LiH³⁺ at a bond length of 0.6: from a local energy fitted at a few configurations to a proof

An electron moves around two fixed nuclei on the z axis: A, of charge 3, at z = −0.3, and B, of charge 1, at z = 0.3. Its distances are a from A and b from B. E is the ground-state energy. In atomic units, without the constant Coulomb energy between A and B,
  H = −∇²/2 + V, with V = −3/a − 1/b.
A large variational calculation gives E ≈ −6.13586 (computed), and the continuum starts at 0. The task is to prove a lower bound without a basis set.

The configurations are |a − b| ≤ 0.6 ≤ a + b. Let c = (a² + b² − 0.36)/(2ab), the cosine of the angle between the directions to A and B. The lowest state is unique and has no nodes, so it is a function of a and b. With Δ = ∇²,
  |∇a|² = 1, |∇b|² = 1, ∇a·∇b = c, Δa = 2/a, Δb = 2/b.

The local energy of φ = exp(−S) is
  W = Hφ/φ = V + ΔS/2 − |∇S|²/2.
For any state ψ of this form, integration by parts gives ⟨ψ|H − W|ψ⟩ = ∫|∇ψ − ψ∇φ/φ|²/2 ≥ 0, so E ≥ inf W (Barta's inequality). Here S must be finite inside the region. It may have cusps, but no kink across a surface, which would add a delta function to W. It is easy to choose the coefficients that maximize the lowest W on a sample of configurations, but that proves nothing, since the optimum tends to push W down wherever it is not sampled. So minimize W numerically to find a counterexample, a simple configuration where W is lower, add it to the sample, and optimize again. The coefficients are rounded one at a time, optimizing the rest again. Rounding can lower W a little. The final bound is a round number just below inf W, and its gap to E comes from the printed numbers. Where W can diverge, the constraint is that its leading coefficient is not negative. Limits are for ε → 0⁺.

Take S = αa + βb + γ ln(1.6 − a + b) + δ ln(3 + a² + b²), for which
  ∂S/∂a = α + 2δa/(3 + a² + b²) − γ/(1.6 − a + b),
  ∂S/∂b = β + 2δb/(3 + a² + b²) + γ/(1.6 − a + b),
  ΔS = 2α/a + 2β/b + 12δ/(3 + a² + b²) − 4δa²/(3 + a² + b²)² − 4δb²/(3 + a² + b²)² − 8δabc/(3 + a² + b²)² − 2γ/(a(1.6 − a + b)) + 2γ/(b(1.6 − a + b)) − 2γ/(1.6 − a + b)² + 2γc/(1.6 − a + b)².
The last two terms of S were picked by scanning about 30 simple ones, with constants sized from the variational wave function. That scan already optimized S over all configurations, and proved E ≥ −6.164 with
  S = 3.842a − 0.659b + 1.84 ln(1.6 − a + b) + 0.26 ln(3 + a² + b²).
Here the coefficients are found again from a sample, and the known optimum's gap to E sets how finely to round, and when to stop.

Begin with a sample of typical configurations, drawn at random from the variational wave function and moved to the nearest points of a coarse grid:
  a = 0.62, b = 1.18 (on the side of A): W ≈ −5.6862 + 1.6129α + 0.84746β − 0.36117γ + 0.97615δ − (0.70711α + 0.68468β − 0.010381γ + 0.52183δ)² − (0.17666β + 0.081787γ + 0.087279δ)²
  a = 0.15, b = 0.65 (on the side of A): W ≈ −21.538 + 6.6667α + 1.5385β − 2.5699γ + 1.6523δ − (0.70711α + 0.30823β − 0.18994γ + 0.17789δ)² − (0.63639β + 0.30304γ + 0.24015δ)²
  a = 0.7, b = 1.1 (on the side of A): W ≈ −5.1948 + 1.4286α + 0.90909β − 0.29221γ + 1.0014δ − (0.70711α + 0.61527β − 0.045916γ + 0.49863δ)² − (0.34848β + 0.17424γ + 0.16312δ)²
  a = 1.1, b = 0.7 (on the side of B): W ≈ −4.1558 + 0.90909α + 1.4286β + 0.34271γ + 1.0014δ − (0.70711α + 0.61527β − 0.076527γ + 0.51426δ)² − (0.34848β + 0.2904γ + 0.1038δ)²
  a = 0.3, b = 0.7 (on the side of A): W ≈ −11.429 + 3.3333α + 1.4286β − 1.0714γ + 1.5511δ − (0.70711α + 0.37039β − 0.16836γ + 0.26335δ)² − (0.60234β + 0.30117γ + 0.23555δ)²

Round 1. The best coefficients for the sample are about δ = 5.2, γ = 9.8, β = −8.435 and α = 7.562, and the lowest W in it is then −5.297. That is above the computed E, so W must be lower somewhere else.
A counterexample is a = 0.55, b = 0.05 (between A and B, on the side of B), where
  W ≈ −25.455 + 1.8182α + 20β + 14.876γ + 1.7697δ − (0.70711α − 0.70711β − 1.2856γ + 0.21395δ)².
With these coefficients that is −25.4. Add it to the sample.

Round 2. The best coefficients for the sample are about δ = 4.2, γ = 10.814, β = −8.006 and α = 8.0172, and the lowest W in it is then −5.502. That is above the computed E, so W must be lower somewhere else.
A counterexample is a = 0.25, b = 0.35 (between A and B, on the side of A), where
  W ≈ −14.9 + 4α + 2.86β − 1.36γ + 1.88δ − (0.707α − 0.707β − 0.832γ − 0.0444δ)².
With these coefficients that is −17.1. Add it to the sample.

Round 3. The best coefficients for the sample are about δ = 0.247, γ = 1.675, β = −0.595 and α = 3.7692, and the lowest W in it is then −6.131. That is above the computed E, so W must be lower somewhere else.
A counterexample is a = 0.5, b = 0.1 (between A and B, on the side of B), where
  W ≈ −16 + 2α + 10β + 5.2778γ + 1.8104δ − (0.70711α − 0.70711β − 1.1785γ + 0.17352δ)².
With these coefficients that is −6.458. Add it to the sample.

Round 4. The best coefficients for the sample are about δ = 0.278, γ = 1.805, β = −0.662 and α = 3.827, and the lowest W in it is then −6.139.
A counterexample is a = 0.5, b = 0.2 (on the side of B), where
  W ≈ −11 + 2α + 5β + 1.5089γ + 1.7831δ − (0.70711α − 0.24749β − 0.7343γ + 0.18484δ)² − (0.66238β + 0.50952γ + 0.080533δ)².
With these coefficients that is −6.237. Add it to the sample.

Round 5. The best coefficients for the sample are about δ = 0.284, γ = 1.9, β = −0.706 and α = 3.871, and the lowest W in it is then −6.151.
A counterexample is a = 0.5, b = 0.3 (on the side of B), where
  W ≈ −9.3333 + 2α + 3.3333β + 0.40816γ + 1.739δ − (0.70711α − 0.04714β − 0.53875γ + 0.20324δ)² − (0.70553β + 0.50395γ + 0.12674δ)².
With these coefficients that is −6.177. Add it to the sample.

Round 6. The best coefficients for the sample are about δ = 0.288, γ = 1.96, β = −0.734 and α = 3.8986, and the lowest W in it is then −6.158.
A counterexample is a = 0.17, b = 0.53 (on the side of A), where
  W ≈ −19.534 + 5.8824α + 1.8868β − 2.3714γ + 1.7654δ − (0.70711α − 0.19699β − 0.46127γ + 0.009551δ)² − (0.67911β + 0.34649γ + 0.21749δ)².
With these coefficients that is −6.184. Add it to the sample.

Round 7. The best coefficients for the sample are about δ = 0.27, γ = 1.88, β = −0.6835 and α = 3.862, and the lowest W in it is then −6.159.
A counterexample is a = 0.75, b = 0.85 (on the side of A), where
  W ≈ −5.176 + 1.333α + 1.176β − 0.1873γ + 1.16δ − (0.7071α + 0.513β − 0.1142γ + 0.4511δ)² − (0.4867β + 0.2863γ + 0.1931δ)².
With these coefficients that is −6.169. Add it to the sample.

Round 8. The best coefficients for the sample are about δ = 0.25, γ = 1.8, β = −0.633 and α = 3.824, and the lowest W in it is then −6.163.
A counterexample is a = 0.13, b = 0.7 (on the side of A), where
  W ≈ −24.5055 + 7.69231α + 1.42857β − 2.92747γ + 1.60459δ − (0.707107α + 0.570736β − 0.0628436γ + 0.28027δ)² − (0.417445β + 0.192371γ + 0.166649δ)².
With these coefficients that is −6.166. Add it to the sample.

Round 9. The best coefficients for the sample are about δ = 0.25, γ = 1.85, β = −0.661 and α = 3.85, and the lowest W in it is then −6.163.
A counterexample is a = 0.23, b = 0.64 (on the side of A), where
  W ≈ −14.606 + 4.34783α + 1.5625β − 1.54708γ + 1.6386δ − (0.707107α + 0.24619β − 0.229312γ + 0.184951δ)² − (0.662865β + 0.329784γ + 0.245045δ)².
With these coefficients that is −6.1660. Add it to the sample.

Round 10. The best coefficients for the sample are about δ = 0.24, γ = 1.8, β = −0.6296 and α = 3.8265, and the lowest W in it is then −6.163.
A counterexample is a = 0.6, b = 0.4 (on the side of B), where
  W ≈ −7.5 + 1.6667α + 2.5β + 0.2551γ + 1.5948δ − (0.70711α + 0.2357β − 0.33672γ + 0.29463δ)² − (0.66667β + 0.47619γ + 0.15152δ)².
With these coefficients that is −6.167. Add it to the sample.

Round 11. The best coefficients for the sample are about δ = 0.26, γ = 1.85, β = −0.665 and α = 3.8473, and the lowest W in it is then −6.163.
No configuration is much lower now. With S = 3.8473a − 0.665b + 1.85 ln(1.6 − a + b) + 0.26 ln(3 + a² + b²), the inequality W ≥ −6.165, with its denominators cleared, was verified rigorously for all configurations by Bernstein subdivision. That proves E ≥ −6.165, which leaves a gap of 0.029 to the computed E. This bound is worse than the −6.164 that the scan had already proved. Without rounding, the lowest W in the sample could reach −6.163 (computed). So no coefficients can give more than about that, and the rest of the gap needs more terms.